Ground-state bootstrap of a loop of three Josephson junctions

Superconducting islands 1 and 2 and the ground, 0, are joined by the junctions 1–0, 1–2 (flux phase π/2) and 2–0. A junction of the default area, 1, has capacitance C and Josephson energy 0.5, in units of e²/2C. A further capacitance C joins each of 1–0 and 2–0. H = 4nᵀc⁻¹n + V, where c is the capacitance matrix in units of C, nⱼ = −i ∂/∂φⱼ counts Cooper pairs, with no cut-off, and
  V = −0.5 cos φ₁ − 0.5 cos φ₂ + 0.5 sin(φ₁ − φ₂).
Bound the ground energy E₀ on both sides.

Bounds, including derived ones, are rounded outwards (lower ones down, upper ones up). Gaps and growth factors come from the printed numbers.

Here c = [3, −1; −1, 3], so the charging energy is 1.5n₁² + n₁n₂ + 1.5n₂². The ground state is invariant under (φ₁, φ₂) → (−φ₂, −φ₁). For an angle θ, write i[H, θ] = 2κm with [θ, m] = i, and V′ = i[m, V]. The stationarity of m sin tθ is the recursion 2κt⟨m cos tθ m⟩ = ⟨V′ sin tθ⟩ − ½κt³⟨cos tθ⟩. For instance, at t = 1:
  θ = φ₁: κ = 1.5, m = (3n₁ + n₂)/3, V′ = (3 sin φ₁ + sin φ₂ + 2 cos(φ₁ − φ₂))/6
    ⟨m cos θ m⟩ = (3 − 9⟨cos φ₁⟩ + 2⟨sin φ₂⟩ − 3⟨cos 2φ₁⟩ − ⟨cos(φ₁ + φ₂)⟩ + ⟨cos(φ₁ − φ₂)⟩ + 2⟨sin(2φ₁ − φ₂)⟩)/36
  θ = φ₁ − φ₂: κ = 2, m = 0.5n₁ − 0.5n₂, V′ = 0.25 sin φ₁ − 0.25 sin φ₂ + 0.5 cos(φ₁ − φ₂)
    ⟨m cos θ m⟩ = (⟨cos φ₁⟩ + ⟨cos φ₂⟩ − 8⟨cos(φ₁ − φ₂)⟩ − ⟨cos(2φ₁ − φ₂)⟩ − ⟨cos(φ₁ − 2φ₂)⟩ + 2⟨sin(2φ₁ − 2φ₂)⟩)/32

For a real periodic F, H is the local energy ε = (H exp F)/exp F plus a positive form in the operators ∂ⱼ − ∂ⱼF. Take
  F = 0.22 cos φ₁ + 0.22 cos φ₂ − 0.2 sin(φ₁ − φ₂)
  ∂₁F = −0.22 sin φ₁ − 0.2 cos(φ₁ − φ₂)
  ∂₂F = −0.22 sin φ₂ + 0.2 cos(φ₁ − φ₂)
  ε = −0.1126 − 0.17 cos φ₁ + 0.044 sin φ₁ − 0.17 cos φ₂ − 0.044 sin φ₂ + 0.0363 cos 2φ₁ + 0.0242 cos(φ₁ + φ₂) − 0.0242 cos(φ₁ − φ₂) + 0.1 sin(φ₁ − φ₂) + 0.0363 cos 2φ₂ − 0.044 sin(2φ₁ − φ₂) − 0.044 sin(φ₁ − 2φ₂) − 0.04 cos(2φ₁ − 2φ₂)
A sum of squares proves ε ≥ −0.44, so E₀ ≥ −0.44.

At level L, an operator O combines products of up to L of V's exponentials, and of up to L − 1 with one nⱼ. Every state has ⟨O†O⟩ ≥ 0, and the ground state is stationary and has ⟨O†[H, O]⟩ ≥ 0 too. The least and greatest ⟨H⟩ that they allow bound E₀, by exactly checked semidefinite duals. The gap is from the lower bound to the best trial energy, relative to the energy gained from V, −E₀ ≈ 0.225.

L | operators | lower, from ⟨O†O⟩ alone | lower | upper | gap | seconds
1 | 9 | −0.357 | −0.264 | none | 0.18 | 0.1
2 | 33 | −0.2291 | −0.22471 | 0.403 | 5.6×10⁻⁴ | 0.5
3 | 75 | −0.224641 | −0.224584793 | 0.263 | 2.7×10⁻⁸ | 6

Trial states give E₀ ≤ −0.174 (a product state) and E₀ ≤ −0.224584787 (all |nⱼ| ≤ 15). The bootstrap's upper bound can't pass about −0.000014, the ground energy with n shifted by (0.5, 0.5), whose commutators are the same. With constraints left out at level 2:

restriction | lower | distance from the best trial energy grows by
no exponential multiplies an nⱼ | −0.2304 | ×46
only multiples of one term's angle | −0.22522 | ×5.1
⟨O†[H, O]⟩ ≥ 0 only at level 1, stationarity kept | −0.2281 | ×28
no product of two exponentials | −0.2333 | ×70
no new operator uses φ₁ − φ₂ | −0.2322 | ×61

The constraints bound other means too. The last two columns are uncertified.

mean of | certified at level 2, with ⟨H⟩ ≤ the trial energy | an optimum of ⟨O†O⟩ ≥ 0 at level 1 | product state
cos φ₁ | [0.3108, 0.3180] | 0.42 | 0.33
sin(φ₁ − φ₂) | [−0.2551, −0.2482] | −0.36 | −0.064
n₁² | [0.0803, 0.0839] | 0.092 | 0.061
n₁n₂ | [−0.0316, −0.0297] | −0.035 | 0 within 10⁻⁴
cos(φ₁ − φ₂) | [0.1066, 0.1134] | 0.19 | 0.097

O = −cos φ₁ − sin φ₁ + cos φ₂ − sin φ₂ has zero mean, ⟨O[H, O]⟩ ≤ 3.42 and ⟨O²⟩ ≥ 2.275, so E₁ − E₀ ≤ 1.504 (diagonalization gives 1.414). With a flux phase of 0 on junction 1–2 instead, level 2 and a trial state put E₀ in [−0.27666, −0.27645], lower by at least 0.0518. With a flux phase of π on junction 1–2 instead, level 2 and a trial state put E₀ in [−0.16710, −0.16705], higher by at least 0.0574. Second-order perturbation theory gives −0.22917, which is provably too low.